Is the CCSD density matrix that of any state? NClN⁺ with N1–Cl–N2 at 120°, (10e, 9o)

The model geometry is linear, with these bond lengths in Å: each N–Cl 1.46. From there the angle N1–Cl–N2 is set to 120°. H is the Coulomb Hamiltonian of 10 electrons in the 9 natural orbitals of a ¹A₁ CASSCF/cc-pVDZ solution, with 10 inner orbitals (6 a₁, 1 b₁, 3 b₂) kept full. This finite model is defined by its integrals in double precision, and its lower bounds say nothing about the continuum.

Orbitals (C2v labels; main atomic weights):
1 (b₁): π(N–Cl); Cl 3p 75%, N 2p 24%
2 (a₁): σ(N–Cl); Cl 3p 52%, N 2p 41%
3 (b₂): σ(N–Cl); N 2p 61%, Cl 3p 34%
4 (a₂): nonbonding π; N 2p 97%
5 (a₁): nonbonding; N 2p 93%
6 (b₂): nonbonding; N 2p 97%
7 (b₁): π*(N–Cl); N 2p 76%, Cl 3p 24%
8 (a₁): σ*(N–Cl); N 2p 47%, Cl 3p 23%
9 (b₂): σ*(N–Cl); Cl 3p 46%, N 2p 36%

The determinant Φ with occupations |222220000⟩ lies at −567.4822 hartree. E is H's lowest singlet eigenvalue, in millihartree (mEh) from there, and −E will be called the correlation energy. Which positivity conditions do the CCSD moments break, and does that take the CCSD energy below E?

Energy bounds are rounded outwards (lower ones down, upper ones up), and the Hartree–Fock, MP2, CCSD and CCSD(T) energies towards E. The bounds' gaps, and the percentages that follow, come from the printed numbers.

⟨H⟩ is linear in the one- and two-electron density matrices (the moments), so its minimum under conditions that every state obeys is a lower bound, here certified in interval arithmetic. The minimizing moments are called the optimum. With annihilators a, occupations n = a†a and their total N, ⟨B†B⟩ ≥ 0 for any linear combination B of monomials aa (D), a†a† (Q) or a†a (G). For aaa (T1) or a†aa (T2), the three-electron terms cancel in ⟨B†B + BB†⟩ ≥ 0. The moments are spin-invariant, and obey the sum rules ⟨X(N − 10)⟩ = ⟨XS_z⟩ = 0 for X = 1 or a†a.

Full CI (1,374 ¹A₁ functions) gives a state Ψ with the leading weights |222220000⟩ 0.451, |222202000⟩ 0.363, |222111100⟩ 0.054, |222020200⟩ 0.039, |222002200⟩ 0.038, |221120110⟩ 0.0038. Another singlet lies only about 71 mEh higher, so an optimum may resemble a mixture of states more than Ψ. Ψ proves E ≤ −334.06 and is numerically exact, so a lower bound's gap to that is its own slack. MP2, CCSD (iterated from the CISD amplitudes) and CCSD(T) are floating-point values for the same H, on the restricted Hartree–Fock solution that Φ relaxes to. Its HOMO–LUMO gap is 0.34 hartree. In mEh from Φ, it lies at −44.12, MP2 at −308.09, CCSD at −307.46 and CCSD(T) at −339.86.

The CCSD moments are symmetrized matrix elements between its left (Λ) and right states. They obey the sum rules and give its energy, but since the two states differ, squares need not be positive. Like the optima, they are uncertified. In this selection, n with no arrow counts both spins, and S is an orbital's spin.
rounded mean of | Ψ | CCSD | DQG+T1+T2 | DQG
n₁ | 1.984 | 1.989 | 1.981 | 1.963
n₂ | 1.975 | 1.979 | 1.972 | 1.959
n₃ | 1.965 | 1.976 | 1.963 | 1.954
n₄ | 1.758 | 1.772 | 1.748 | 1.663
n₅ | 1.092 | 1.180 | 1.096 | 1.154
n₆ | 0.909 | 0.814 | 0.913 | 0.989
n₇ | 0.256 | 0.245 | 0.260 | 0.221
n₈ | 0.036 | 0.025 | 0.040 | 0.052
n₉ | 0.025 | 0.021 | 0.027 | 0.044
a†₆↑a†₆↓a₅↓a₅↑ | −0.458 | −0.464 | −0.454 | −0.411
a†₇↑a†₇↓a₄↓a₄↑ | −0.257 | −0.256 | −0.257 | −0.241
a†₈↑a†₈↓a₂↓a₂↑ | −0.053 | −0.051 | −0.055 | −0.093
S₄·S₅ | −0.031 | −0.050 | −0.034 | −0.054
S₆·S₇ | −0.031 | −0.051 | −0.035 | −0.015

An eigenvalue is the least value of a condition's mean square over B with coefficients of norm 1. For the CCSD moments:
condition | eigenvalue | its operator B
D | −0.027 | 0.65 a₆↓a₆↑ + 0.53 a₅↓a₅↑ − 0.51 a₇↓a₇↑ − 0.16 a₄↓a₄↑ + …
Q | −0.027 | 0.62 a†₄↑a†₄↓ − 0.57 a†₅↑a†₅↓ − 0.47 a†₆↑a†₆↓ + 0.19 a†₇↑a†₇↓ − 0.10 a†₃↑a†₆↓ + …
G | −0.066 | 0.48 a†₄↑a₆↑ + 0.48 a†₄↓a₆↓ − 0.41 a†₅↑a₇↑ − 0.41 a†₅↓a₇↓ + 0.21 a†₇↑a₅↑ + …
T1 | −0.039 | 0.48 a₆↓a₅↑a₄↑ − 0.47 a₇↑a₆↓a₆↑ − 0.37 a₇↑a₅↓a₅↑ − 0.33 a₆↑a₅↓a₄↑ + 0.25 a₇↑a₄↓a₄↑ + …
T2 | −0.078 | 0.47 a†₅↓a₆↓a₆↑ − 0.37 n₆↑a₅↑ − 0.36 n₆↓a₅↑ + 0.27 n₅↓a₅↑ − 0.23 n₇↑a₅↑ + …

CCSD violates D, for example on orbitals 5, 6 [nonbonding]. Take B₁ = a₅↓a₅↑ and B₂ = a₆↓a₆↑.
rounded mean of | Ψ | CCSD
B₁†B₁ = n₅↑n₅↓ | 0.513 | 0.547
B₂†B₂ = n₆↑n₆↓ | 0.421 | 0.364
B₁†B₂ = a†₅↑a†₅↓a₆↓a₆↑ | −0.458 | −0.464
In the last column the cross term's size exceeds the Cauchy–Schwarz limit √(0.547×0.364) = 0.446. For B = 3B₁ + 4B₂, ⟨B†B⟩ = 9×0.547 + 16×0.364 − 24×0.464 = −0.389, against 0.361 in Ψ.

CCSD violates Q, for example on orbitals 4 [nonbonding π], 5, 6 [nonbonding] and 7 [π*(N–Cl)]. Take B₁ = a†₆↑a†₇↑ and B₂ = a†₄↑a†₅↑.
rounded mean of | Ψ | CCSD
B₁†B₁ = (1−n₆↑)(1−n₇↑) = 1 − n₆↑ − n₇↑ + n₆↑n₇↑ | 0.470 | 0.475
B₂†B₂ = (1−n₄↑)(1−n₅↑) = 1 − n₄↑ − n₅↑ + n₄↑n₅↑ | 0.049 | 0.004
B₁†B₂ = a₇↑a₆↑a†₄↑a†₅↑ = a†₄↑a†₅↑a₇↑a₆↑ | −0.049 | −0.097
In the last column the cross term's size exceeds the Cauchy–Schwarz limit √(0.475×0.004) = 0.044. For B = B₁ + 4B₂, ⟨B†B⟩ = 0.475 + 16×0.004 − 8×0.097 = −0.237, against 0.862 in Ψ.

CCSD violates G, for example on orbitals 4 [nonbonding π], 5, 6 [nonbonding] and 7 [π*(N–Cl)]. Take B₁ = a†₇↓a₅↓ and B₂ = a†₄↑a₆↑.
rounded mean of | Ψ | CCSD
B₁†B₁ = n₅↓(1−n₇↓) = n₅↓ − n₅↓n₇↓ | 0.489 | 0.503
B₂†B₂ = (1−n₄↑)n₆↑ = n₆↑ − n₄↑n₆↑ | 0.068 | 0.032
B₁†B₂ = a†₅↓a₇↓a†₄↑a₆↑ = a†₄↑a†₅↓a₇↓a₆↑ | −0.118 | −0.156
In the last column the cross term's size exceeds the Cauchy–Schwarz limit √(0.503×0.032) = 0.127. For B = B₁ + 3B₂, ⟨B†B⟩ = 0.503 + 9×0.032 − 6×0.156 = −0.145, against 0.393 in Ψ.

CCSD violates T1, for example on orbitals 2 [σ(N–Cl)] and 5, 6 [nonbonding]. Take B₁ = a₅↓a₅↑a₂↑ and B₂ = a₆↓a₆↑a₂↑ (braces are anticommutators).
rounded mean of | Ψ | CCSD
{B₁†, B₁} = n₂↑n₅↑n₅↓ + (1−n₂↑)(1−n₅↑)(1−n₅↓) = 1 − n₂↑ − n₅↑ − n₅↓ + n₂↑n₅↑ + n₂↑n₅↓ + n₅↑n₅↓ | 0.510 | 0.538
{B₂†, B₂} = n₂↑n₆↑n₆↓ + (1−n₂↑)(1−n₆↑)(1−n₆↓) | 0.421 | 0.370
{B₁†, B₂} = [n₂↑ + (1−n₂↑)]a†₅↑a†₅↓a₆↓a₆↑ = a†₅↑a†₅↓a₆↓a₆↑ | −0.458 | −0.464
In the last column the cross term's size exceeds the Cauchy–Schwarz limit √(0.538×0.370) = 0.446. For B = 3B₁ + 4B₂, ⟨B†B + BB†⟩ = 9×0.538 + 16×0.370 − 24×0.464 = −0.374, against 0.334 in Ψ.

CCSD violates T2, for example on orbitals 5, 6 [nonbonding] and 8 [σ*(N–Cl)]. Take B₁ = a†₈↓a₅↓a₅↑ and B₂ = a†₈↓a₆↓a₆↑.
rounded mean of | Ψ | CCSD
{B₁†, B₁} = n₅↑n₅↓(1−n₈↓) + (1−n₅↑)(1−n₅↓)n₈↓ = n₈↓ + n₅↑n₅↓ − n₅↑n₈↓ − n₅↓n₈↓ | 0.514 | 0.536
{B₂†, B₂} = n₆↑n₆↓(1−n₈↓) + (1−n₆↑)(1−n₆↓)n₈↓ | 0.423 | 0.375
{B₁†, B₂} = [(1−n₈↓) + n₈↓]a†₅↑a†₅↓a₆↓a₆↑ = a†₅↑a†₅↓a₆↓a₆↑ | −0.458 | −0.464
In the last column the cross term's size exceeds the Cauchy–Schwarz limit √(0.536×0.375) = 0.448. For B = 3B₁ + 4B₂, ⟨B†B + BB†⟩ = 9×0.536 + 16×0.375 − 24×0.464 = −0.312, against 0.402 in Ψ.

The lower bounds L are:
conditions | L | gap over −E | seconds
DQ | −2086.78 | 525% | 0.09
DQG | −373.68 | 12% | 0.2
DQG+T1 | −356.15 | 6.6% | 0.4
DQG+T1+T2 | −337.82 | 1.1% | 3.1
Each comes with an identity ⟨H⟩ − L = a sum of squares, which holds for any moments that obey the sum rules. Split by condition, the certificates found give, in mEh:
certificate | moments | D | Q | G | T1 | T2 | rounding | ⟨H⟩ − L
DQ | Ψ | 764.43 | 988.29 | – | – | – | 0.00 | 1752.72
DQ | CCSD | 773.20 | 1006.13 | – | – | – | −0.01 | 1779.32
DQG | Ψ | 3.11 | 5.13 | 31.37 | – | – | 0.01 | 39.62
DQG | CCSD | 2.59 | 4.40 | 59.23 | – | – | 0.00 | 66.22
DQG+T1 | Ψ | 0.39 | 1.18 | 9.79 | 10.72 | – | 0.01 | 22.09
DQG+T1 | CCSD | 0.25 | 1.53 | 35.73 | 11.18 | – | 0.00 | 48.69
DQG+T1+T2 | Ψ | 0.00 | 0.09 | 0.68 | 0.17 | 2.81 | 0.01 | 3.76
DQG+T1+T2 | CCSD | 0.00 | 0.00 | 5.63 | 0.00 | 24.73 | 0.00 | 30.36

CCSD is at least 26.60 mEh above E (about 8.0% of −E), although no state has its moments. Only DQG+T1+T2 shows that CCSD(T) is below E, and puts it at least 2.04 mEh below (about 0.61% of −E). MP2 is at least 25.97 mEh above E (about 7.8% of −E).